# Squares that vanish on the high-spin state: the three half-filled orbitals of GeC⁺ at 1.87 Å, taken as a quartet

GeC⁺, with its nuclei 1.87 Å apart along z. We keep 3 electrons in 3 localized ROHF/def2-TZVP orbitals of the quartet, and freeze the other 34. Half filled in the mean field: 1 = sp(C), 2 = πx(Ge–C), 3 = πy(Ge–C).

H = Σ h_pq E_pq + ½ Σ (pq|rs) (E_pq E_rs − δ_qr E_ps), where E_pq = a†_p↑ a_q↑ + a†_p↓ a_q↓. It is defined by these rounded integrals, in millihartree, with h_pq = h_qp and (pq|rs) = (qp|rs) = (rs|pq). Any others are zero.
h11 = −1633, h22 = −1541, h33 = −1541
(11|11) = 584, (11|22) = 466, (11|33) = 466, (22|22) = 498, (22|33) = 452, (33|33) = 498
(12|12) = 35, (13|13) = 35, (23|23) = 23

Proved bounds are rounded outwards. Means, estimates and other approximate numbers below are rounded one at a time, so a list of them can miss its exact total in the last digit, and one that shows as zero may just be small.

The determinant |↑↑↑⟩, with every spin up, is the only one with its spin, so it is an exact eigenstate. Its energy is E₀ = −1633 − 1541 − 1541 + 466 + 466 + 452 − 35 − 35 − 23 = −3424. Is it the lowest state of 3 electrons, and by how much? The aim is to decide that by writing H − E₀ as a sum of squares |A|² = A†A with nothing left over.

Diagonalizing in floating point finds no lower state, so try to prove that there is none.

## Which squares can appear

The squares must add up to zero in this state, so each A must annihilate it. Write E12 for E_pq with p = 1 and q = 2, n1 = E11 and T12 = E12 + E21. The state has no singlet pair to remove and no room to add one, so P_pp = a_p↓ a_p↑ and P_pq = a_q↓ a_p↑ + a_p↓ a_q↑ annihilate it, and so do their adjoints. No electron can move either, so E_pq − δ_pq annihilates it too. Operators that remove a triplet pair don't, so the repulsion of triplet pairs has to be disposed of in some other way. Between the pairs pq and rs it is (pr|qs) − (ps|qr), with the lower triangle
12: 431
13: 0, 431
23: 0, 0, 429

## Cancelling the triplet repulsion

Each electron has two partners, so for any symmetric matrix λ we may subtract λ(1) + λ(2) from the repulsion of every pair if we add 2 λ to h. With three orbitals, λ has just as many elements as the triplet matrix, and cancels it exactly. The diagonal needs λ_pp + λ_qq = (pp|qq) − (pq|pq), and the rest λ_pq = (pq|rr) − (pr|rq), where r is the third orbital:
λ11 = 216.5, λ22 = 214.5, λ33 = 214.5

What remains is H − E₀ = Σ M_xy P_x†P_y + f. Between the pairs pq and rs, M is half of (pr|qs) + (ps|qr) for the shifted repulsion:
P11: 151
P22: 35, 69
P33: 35, 23, 69
P12: 0, 0, 0, 35
P13: 0, 0, 0, 0, 35
P23: 0, 0, 0, 0, 0, 23
The one-electron part f vanishes in the high-spin state. With its highest level taken as zero, it is
f = 88 − 88 n1

## Paying for the one-electron part

Let N_s = Σ |P_pp|² + ½ Σ_{p<q} |P_pq|² count the singlet pairs. It equals (3.75 − S(S + 1))/2 for total spin S, and so does the same sum for the adjoints. Call the margin of a matrix the largest γ for which its quadratic form is still a sum of squares after subtracting γ N_s. It is the lowest eigenvalue between normalized pairs, which we round down and check exactly. M has the margin 46, but f favours pairing the electrons in its lowest eigenvectors, and has to be paid for first.

The squares of the adjoints supply one-electron terms. For different p, q and r,
P_pp P_pp† − P_pp† P_pp = 1 − n_p
P_pq P_pq† − P_pq† P_pq = 2 − n_p − n_q
P_pq P_pp† − P_pp† P_pq = −E_pq
P_rq P_rp† − P_rp† P_rq = −E_pq
So look for a symmetric Q with Σ Q_xy (P_y P_x† − P_x† P_y) = f, up to a multiple of the fixed number of electrons. Then what remains is Σ Q_xy P_y P_x† + Σ (M − Q)_xy P_x†P_y. The simplest solution pays for each level with its own P_pp, and for each hop with the P_pp of the lower of its two orbitals:
Q(P11, P11) = 88
Q has the margin 0 and M − Q has 25.9, so H − E₀ ≥ 25.9 N_s.

There are more unknowns than equations, so the other pairs can share the load. A numerical search for the largest total margin reaches about 46.0 (computed, not proved), and its rounded Q is
Q(P11, P11) = 77, Q(P22, P22) = 1, Q(P33, P33) = 1, Q(P12, P12) = 12, Q(P13, P13) = 12, Q(P11, P22) = 11, Q(P11, P33) = 11, Q(P22, P33) = 1
Q has the margin −1.1 and M − Q has 46, so H − E₀ ≥ 44.9 N_s.

## Result

So it is proved that the multiplet with S = 3/2 is the only ground state of this Hamiltonian, as Hund's first rule would suggest, with the energy −3424 exactly, and that every other spin lies above it by at least the amount in the table. Only these orbitals take part, and they were optimized for one spin, so this doesn't settle the molecule's own spin.
The last column comes from diagonalizing in floating point, and isn't part of the proof.

| S | N_s | lower bound on its energy minus E₀ | computed |
| --- | --- | --- | --- |
| 1/2 | 1.5 | 67.35 | 81.0 |

# The same method for the three half-filled orbitals of GeC⁺ at 3.25 Å, taken as a quartet

GeC⁺, with its nuclei 3.25 Å apart along z. We keep 3 electrons in 3 localized ROHF/def2-TZVP orbitals of the quartet, and freeze the other 34. Half filled in the mean field: 1 = pz(Ge), 2 = px(C), 3 = py(C).

H = Σ h_pq E_pq + ½ Σ (pq|rs) (E_pq E_rs − δ_qr E_ps), where E_pq = a†_p↑ a_q↑ + a†_p↓ a_q↓. It is defined by these rounded integrals, in millihartree, with h_pq = h_qp and (pq|rs) = (qp|rs) = (rs|pq). Any others are zero.
h11 = −924, h22 = −1247, h33 = −1247
(11|11) = 366, (11|22) = 182, (11|33) = 182, (22|22) = 573, (22|33) = 515, (33|33) = 573
(12|12) = 2, (13|13) = 2, (23|23) = 29

The determinant |↑↑↑⟩, with every spin up, is the only one with its spin, so it is an exact eigenstate. Its energy is E₀ = −924 − 1247 − 1247 + 182 + 182 + 515 − 2 − 2 − 29 = −2572. Is it the lowest state of 3 electrons, and by how much? The aim is to decide that by writing H − E₀ as a sum of squares |A|² = A†A with nothing left over.

Diagonalizing in floating point finds no lower state, so try to prove that there is none.

## Which squares can appear

The state has no singlet pair to remove and no room to add one, so P_pp = a_p↓ a_p↑ and P_pq = a_q↓ a_p↑ + a_p↓ a_q↑ annihilate it, and so do their adjoints. Operators that remove a triplet pair don't, so the repulsion of triplet pairs has to be disposed of in some other way. Between the pairs pq and rs it is (pr|qs) − (ps|qr), with the lower triangle
12: 180
13: 0, 180
23: 0, 0, 486

## Cancelling the triplet repulsion

Each electron has two partners, so for any symmetric matrix λ we may subtract λ(1) + λ(2) from the repulsion of every pair if we add 2 λ to h. The diagonal needs λ_pp + λ_qq = (pp|qq) − (pq|pq), and the rest λ_pq = (pq|rr) − (pr|rq), where r is the third orbital:
λ11 = −63, λ22 = 243, λ33 = 243

What remains is H − E₀ = Σ M_xy P_x†P_y + f. Between the pairs pq and rs, M is half of (pr|qs) + (ps|qr) for the shifted repulsion:
P11: 492
P22: 2, 87
P33: 2, 29, 87
P12: 0, 0, 0, 2
P13: 0, 0, 0, 0, 2
P23: 0, 0, 0, 0, 0, 29
The one-electron part f vanishes in the high-spin state. With its highest level taken as zero, it is
f = 289 − 289 n1

## Paying for the one-electron part

Let N_s = Σ |P_pp|² + ½ Σ_{p<q} |P_pq|² count the singlet pairs. It equals (3.75 − S(S + 1))/2 for total spin S, and so does the same sum for the adjoints. M has the margin 4, but f favours pairing the electrons in its lowest eigenvectors, and has to be paid for first.

The simplest solution pays for each level with its own P_pp, and for each hop with the P_pp of the lower of its two orbitals:
Q(P11, P11) = 289
Q has the margin 0 and M − Q has 4, so H − E₀ ≥ 4 N_s.

A numerical search for the largest total margin reaches about 4.0 (computed, not proved), and its rounded Q gains nothing over the simplest solution, so we keep the simplest one.

## Result

So it is proved that the multiplet with S = 3/2 is the only ground state of this Hamiltonian, as Hund's first rule would suggest, with the energy −2572 exactly, and that every other spin lies above it by at least the amount in the table. Only these orbitals take part, and they were optimized for one spin, so this doesn't settle the molecule's own spin.
The last column comes from diagonalizing in floating point, and isn't part of the proof.

| S | N_s | lower bound on its energy minus E₀ | computed |
| --- | --- | --- | --- |
| 1/2 | 1.5 | 6 | 6.0 |

# The same method for the three half-filled orbitals of MnH(OH)₂⁺ with its Mn–O5 bond stretched to 2.10 Å, taken as a quartet

MnH(OH)₂⁺, trigonal planar at the metal, with its Mn–O5 bond stretched from 1.77 to 2.10 Å. Bond lengths in Å: Mn–H2 1.67. We keep 3 electrons in 3 localized ROHF/def2-SVP orbitals of the quartet, and freeze the other 40. Half filled in the mean field: 1 = d(Mn), 2 = d′(Mn), 3 = d′′(Mn).

H = Σ h_pq E_pq + ½ Σ (pq|rs) (E_pq E_rs − δ_qr E_ps), where E_pq = a†_p↑ a_q↑ + a†_p↓ a_q↓. It is defined by these rounded integrals, in millihartree, with h_pq = h_qp and (pq|rs) = (qp|rs) = (rs|pq). Any others are zero.
h11 = −2653, h22 = −2660, h33 = −2641, h12 = −6, h13 = −3, h23 = −1
(11|11) = 907, (11|22) = 836, (11|33) = 835, (22|22) = 908, (22|33) = 849, (33|33) = 882
(12|12) = 36, (13|13) = 30, (23|23) = 23
(11|12) = 2, (11|13) = −2, (11|23) = −1, (22|12) = 2, (22|13) = 4, (22|23) = 3, (33|12) = 4, (33|13) = −2, (33|23) = 3
(12|13) = 2, (12|23) = −3, (13|23) = −1

The determinant |↑↑↑⟩, with every spin up, is the only one with its spin, so it is an exact eigenstate. Its energy is E₀ = −2653 − 2660 − 2641 + 836 + 835 + 849 − 36 − 30 − 23 = −5523. Is it the lowest state of 3 electrons, and by how much? The aim is to decide that by writing H − E₀ as a sum of squares |A|² = A†A with nothing left over.

Diagonalizing in floating point finds no lower state, so try to prove that there is none.

## Which squares can appear

The state has no singlet pair to remove and no room to add one, so P_pp = a_p↓ a_p↑ and P_pq = a_q↓ a_p↑ + a_p↓ a_q↑ annihilate it, and so do their adjoints. Operators that remove a triplet pair don't, so the repulsion of triplet pairs has to be disposed of in some other way. Between the pairs pq and rs it is (pr|qs) − (ps|qr), with the lower triangle
12: 800
13: −3, 805
23: −7, 5, 826

## Cancelling the triplet repulsion

Each electron has two partners, so for any symmetric matrix λ we may subtract λ(1) + λ(2) from the repulsion of every pair if we add 2 λ to h. The diagonal needs λ_pp + λ_qq = (pp|qq) − (pq|pq), and the rest λ_pq = (pq|rr) − (pr|rq), where r is the third orbital:
λ11 = 389.5, λ22 = 410.5, λ33 = 415.5, λ12 = 5, λ13 = 7, λ23 = −3

What remains is H − E₀ = Σ M_xy P_x†P_y + f. Between the pairs pq and rs, M is half of (pr|qs) + (ps|qr) for the shifted repulsion:
P11: 128
P22: 36, 87
P33: 30, 23, 51
P12: −3, −3, −1, 36
P13: −9, −3, −9, 2, 30
P23: 2, 6, 6, −3, −1, 23
The one-electron part f vanishes in the high-spin state. With its highest level taken as zero, it is
f = 93 − 64 n1 − 29 n2 + 4 T12 + 11 T13 − 7 T23

## Paying for the one-electron part

Let N_s = Σ |P_pp|² + ½ Σ_{p<q} |P_pq|² count the singlet pairs. It equals (3.75 − S(S + 1))/2 for total spin S, and so does the same sum for the adjoints. M has the margin 32.6, but f favours pairing the electrons in its lowest eigenvectors, and has to be paid for first.

The simplest solution pays for each level with its own P_pp, and for each hop with the P_pp of the lower of its two orbitals:
Q(P11, P11) = 64, Q(P22, P22) = 29, Q(P11, P12) = −4, Q(P11, P13) = −11, Q(P22, P23) = 7
Q has the margin −4.1 and M − Q has 20.7, so H − E₀ ≥ 16.6 N_s.

A numerical search for the largest total margin reaches about 32.7 (computed, not proved), and its rounded Q is
Q(P11, P11) = 49, Q(P22, P22) = 15, Q(P33, P33) = 3, Q(P12, P12) = 19, Q(P13, P13) = 2, Q(P23, P23) = 1, Q(P11, P33) = 10, Q(P11, P12) = −2, Q(P11, P13) = −7, Q(P11, P23) = −2, Q(P22, P33) = 4, Q(P22, P12) = −2, Q(P22, P23) = 3, Q(P33, P12) = −2, Q(P33, P13) = −1, Q(P12, P13) = 4, Q(P12, P23) = −3
Q has the margin −1.3 and M − Q has 31.8, so H − E₀ ≥ 30.5 N_s.

## Result

So it is proved that the multiplet with S = 3/2 is the only ground state of this Hamiltonian, as Hund's first rule would suggest, with the energy −5523 exactly, and that every other spin lies above it by at least the amount in the table. Only these orbitals take part, and they were optimized for one spin, so this doesn't settle the molecule's own spin.
The last column comes from diagonalizing in floating point, and isn't part of the proof.

| S | N_s | lower bound on its energy minus E₀ | computed |
| --- | --- | --- | --- |
| 1/2 | 1.5 | 45.75 | 75.4 |

# The same method for the three half-filled orbitals of MnH(OH)₂⁺ with its Mn–O5 bond stretched to 3.05 Å, taken as a quartet

MnH(OH)₂⁺, trigonal planar at the metal, with its Mn–O5 bond stretched from 1.77 to 3.05 Å. Bond lengths in Å: Mn–H2 1.67. We keep 3 electrons in 3 localized ROHF/def2-SVP orbitals of the quartet, and freeze the other 40. Half filled in the mean field: 1 = d(Mn), 2 = d′(Mn), 3 = d′′(Mn).

H = Σ h_pq E_pq + ½ Σ (pq|rs) (E_pq E_rs − δ_qr E_ps), where E_pq = a†_p↑ a_q↑ + a†_p↓ a_q↓. It is defined by these rounded integrals, in millihartree, with h_pq = h_qp and (pq|rs) = (qp|rs) = (rs|pq). Any others are zero.
h11 = −2534, h22 = −2534, h33 = −2518, h12 = 5, h13 = −17, h23 = −2
(11|11) = 890, (11|22) = 832, (11|33) = 821, (22|22) = 881, (22|33) = 830, (33|33) = 887
(12|12) = 27, (13|13) = 33, (23|23) = 27
(11|12) = −2, (11|23) = 3, (22|12) = −2, (22|13) = 13, (22|23) = −3, (33|12) = −3, (33|23) = −2
(12|13) = −3, (12|23) = −7

The determinant |↑↑↑⟩, with every spin up, is the only one with its spin, so it is an exact eigenstate. Its energy is E₀ = −2534 − 2534 − 2518 + 832 + 821 + 830 − 27 − 33 − 27 = −5190. Is it the lowest state of 3 electrons, and by how much? The aim is to decide that by writing H − E₀ as a sum of squares |A|² = A†A with nothing left over.

Diagonalizing in floating point finds no lower state, so try to prove that there is none.

## Which squares can appear

The state has no singlet pair to remove and no room to add one, so P_pp = a_p↓ a_p↑ and P_pq = a_q↓ a_p↑ + a_p↓ a_q↑ annihilate it, and so do their adjoints. Operators that remove a triplet pair don't, so the repulsion of triplet pairs has to be disposed of in some other way. Between the pairs pq and rs it is (pr|qs) − (ps|qr), with the lower triangle
12: 805
13: 6, 788
23: −20, −3, 803

## Cancelling the triplet repulsion

Each electron has two partners, so for any symmetric matrix λ we may subtract λ(1) + λ(2) from the repulsion of every pair if we add 2 λ to h. The diagonal needs λ_pp + λ_qq = (pp|qq) − (pq|pq), and the rest λ_pq = (pq|rr) − (pr|rq), where r is the third orbital:
λ11 = 395, λ22 = 410, λ33 = 393, λ12 = −3, λ13 = 20, λ23 = 6

What remains is H − E₀ = Σ M_xy P_x†P_y + f. Between the pairs pq and rs, M is half of (pr|qs) + (ps|qr) for the shifted repulsion:
P11: 100
P22: 27, 61
P33: 33, 27, 101
P12: 1, 1, 0, 27
P13: −20, −7, −20, −3, 33
P23: −3, −9, −8, −7, 0, 27
The one-electron part f vanishes in the high-spin state. With its highest level taken as zero, it is
f = 48 − 30 n1 − 18 n3 − T12 + 23 T13 + 10 T23

## Paying for the one-electron part

Let N_s = Σ |P_pp|² + ½ Σ_{p<q} |P_pq|² count the singlet pairs. It equals (3.75 − S(S + 1))/2 for total spin S, and so does the same sum for the adjoints. M has the margin 34.6, but f favours pairing the electrons in its lowest eigenvectors, and has to be paid for first.

The simplest solution pays for each level with its own P_pp, and for each hop with the P_pp of the lower of its two orbitals:
Q(P11, P11) = 30, Q(P33, P33) = 18, Q(P11, P12) = 1, Q(P11, P13) = −23, Q(P33, P23) = −10
Q has the margin −20.9 and M − Q has 27.7, so H − E₀ ≥ 6.8 N_s.

A numerical search for the largest total margin reaches about 34.6 (computed, not proved), and its rounded Q is
Q(P11, P11) = 21, Q(P33, P33) = 11, Q(P12, P12) = 5, Q(P13, P13) = 12, Q(P23, P23) = 3, Q(P11, P33) = 1, Q(P11, P12) = 1, Q(P11, P13) = −12, Q(P11, P23) = 5, Q(P33, P12) = 8, Q(P33, P13) = −8, Q(P33, P23) = −4, Q(P12, P13) = −6, Q(P12, P23) = −3
Q has the margin −1.3 and M − Q has 33.9, so H − E₀ ≥ 32.6 N_s.

## Result

So it is proved that the multiplet with S = 3/2 is the only ground state of this Hamiltonian, as Hund's first rule would suggest, with the energy −5190 exactly, and that every other spin lies above it by at least the amount in the table. Only these orbitals take part, and they were optimized for one spin, so this doesn't settle the molecule's own spin.
The last column comes from diagonalizing in floating point, and isn't part of the proof.

| S | N_s | lower bound on its energy minus E₀ | computed |
| --- | --- | --- | --- |
| 1/2 | 1.5 | 48.9 | 72.7 |

# The same method for the three half-filled orbitals of MnH(OH)₂⁺ with its Mn–O5 bond stretched to 4.50 Å, taken as a quartet

MnH(OH)₂⁺, trigonal planar at the metal, with its Mn–O5 bond stretched from 1.77 to 4.50 Å. Bond lengths in Å: Mn–H2 1.67. We keep 3 electrons in 3 localized ROHF/def2-SVP orbitals of the quartet, and freeze the other 40. Half filled in the mean field: 1 = dxz(Mn), 2 = d(Mn), 3 = dxy(Mn).

H = Σ h_pq E_pq + ½ Σ (pq|rs) (E_pq E_rs − δ_qr E_ps), where E_pq = a†_p↑ a_q↑ + a†_p↓ a_q↓. It is defined by these rounded integrals, in millihartree, with h_pq = h_qp and (pq|rs) = (qp|rs) = (rs|pq). Any others are zero.
h11 = −2426, h22 = −2420, h33 = −2394, h12 = 1, h13 = −14, h23 = 1
(11|11) = 878, (11|22) = 826, (11|33) = 809, (22|22) = 863, (22|33) = 814, (33|33) = 877
(12|12) = 23, (13|13) = 34, (23|23) = 29
(11|12) = −1, (11|13) = 1, (11|23) = −1, (22|12) = −1, (22|13) = 11, (33|13) = 1
(12|23) = −5, (13|23) = −1

The determinant |↑↑↑⟩, with every spin up, is the only one with its spin, so it is an exact eigenstate. Its energy is E₀ = −2426 − 2420 − 2394 + 826 + 809 + 814 − 23 − 34 − 29 = −4877. Is it the lowest state of 3 electrons, and by how much? The aim is to decide that by writing H − E₀ as a sum of squares |A|² = A†A with nothing left over.

Diagonalizing in floating point finds no lower state, so try to prove that there is none.

## Which squares can appear

The state has no singlet pair to remove and no room to add one, so P_pp = a_p↓ a_p↑ and P_pq = a_q↓ a_p↑ + a_p↓ a_q↑ annihilate it, and so do their adjoints. Operators that remove a triplet pair don't, so the repulsion of triplet pairs has to be disposed of in some other way. Between the pairs pq and rs it is (pr|qs) − (ps|qr), with the lower triangle
12: 803
13: −1, 775
23: −16, 1, 785

## Cancelling the triplet repulsion

Each electron has two partners, so for any symmetric matrix λ we may subtract λ(1) + λ(2) from the repulsion of every pair if we add 2 λ to h. The diagonal needs λ_pp + λ_qq = (pp|qq) − (pq|pq), and the rest λ_pq = (pq|rr) − (pr|rq), where r is the third orbital:
λ11 = 396.5, λ22 = 406.5, λ33 = 378.5, λ12 = 1, λ13 = 16, λ23 = −1

What remains is H − E₀ = Σ M_xy P_x†P_y + f. Between the pairs pq and rs, M is half of (pr|qs) + (ps|qr) for the shifted repulsion:
P11: 85
P22: 23, 50
P33: 34, 29, 120
P12: −2, −2, −1, 23
P13: −15, −5, −15, 0, 34
P23: 0, 1, 1, −5, −1, 29
The one-electron part f vanishes in the high-spin state. With its highest level taken as zero, it is
f = 56 − 26 n1 − 30 n3 + 3 T12 + 18 T13 − T23

## Paying for the one-electron part

Let N_s = Σ |P_pp|² + ½ Σ_{p<q} |P_pq|² count the singlet pairs. It equals (3.75 − S(S + 1))/2 for total spin S, and so does the same sum for the adjoints. M has the margin 35.4, but f favours pairing the electrons in its lowest eigenvectors, and has to be paid for first.

The simplest solution pays for each level with its own P_pp, and for each hop with the P_pp of the lower of its two orbitals:
Q(P11, P11) = 26, Q(P33, P33) = 30, Q(P11, P12) = −3, Q(P33, P13) = −18, Q(P33, P23) = 1
Q has the margin −14.6 and M − Q has 26.3, so H − E₀ ≥ 11.7 N_s.

A numerical search for the largest total margin reaches about 35.5 (computed, not proved), and its rounded Q is
Q(P11, P11) = 12, Q(P22, P22) = 1, Q(P33, P33) = 16, Q(P13, P13) = 15, Q(P11, P22) = 2, Q(P11, P12) = −1, Q(P11, P13) = −10, Q(P11, P23) = 1, Q(P22, P33) = 1, Q(P22, P13) = −2, Q(P33, P13) = −8, Q(P33, P23) = 1, Q(P13, P23) = −2
Q has the margin −0.8 and M − Q has 34.7, so H − E₀ ≥ 33.9 N_s.

## Result

So it is proved that the multiplet with S = 3/2 is the only ground state of this Hamiltonian, as Hund's first rule would suggest, with the energy −4877 exactly, and that every other spin lies above it by at least the amount in the table. Only these orbitals take part, and they were optimized for one spin, so this doesn't settle the molecule's own spin.
The last column comes from diagonalizing in floating point, and isn't part of the proof.

| S | N_s | lower bound on its energy minus E₀ | computed |
| --- | --- | --- | --- |
| 1/2 | 1.5 | 50.85 | 70.6 |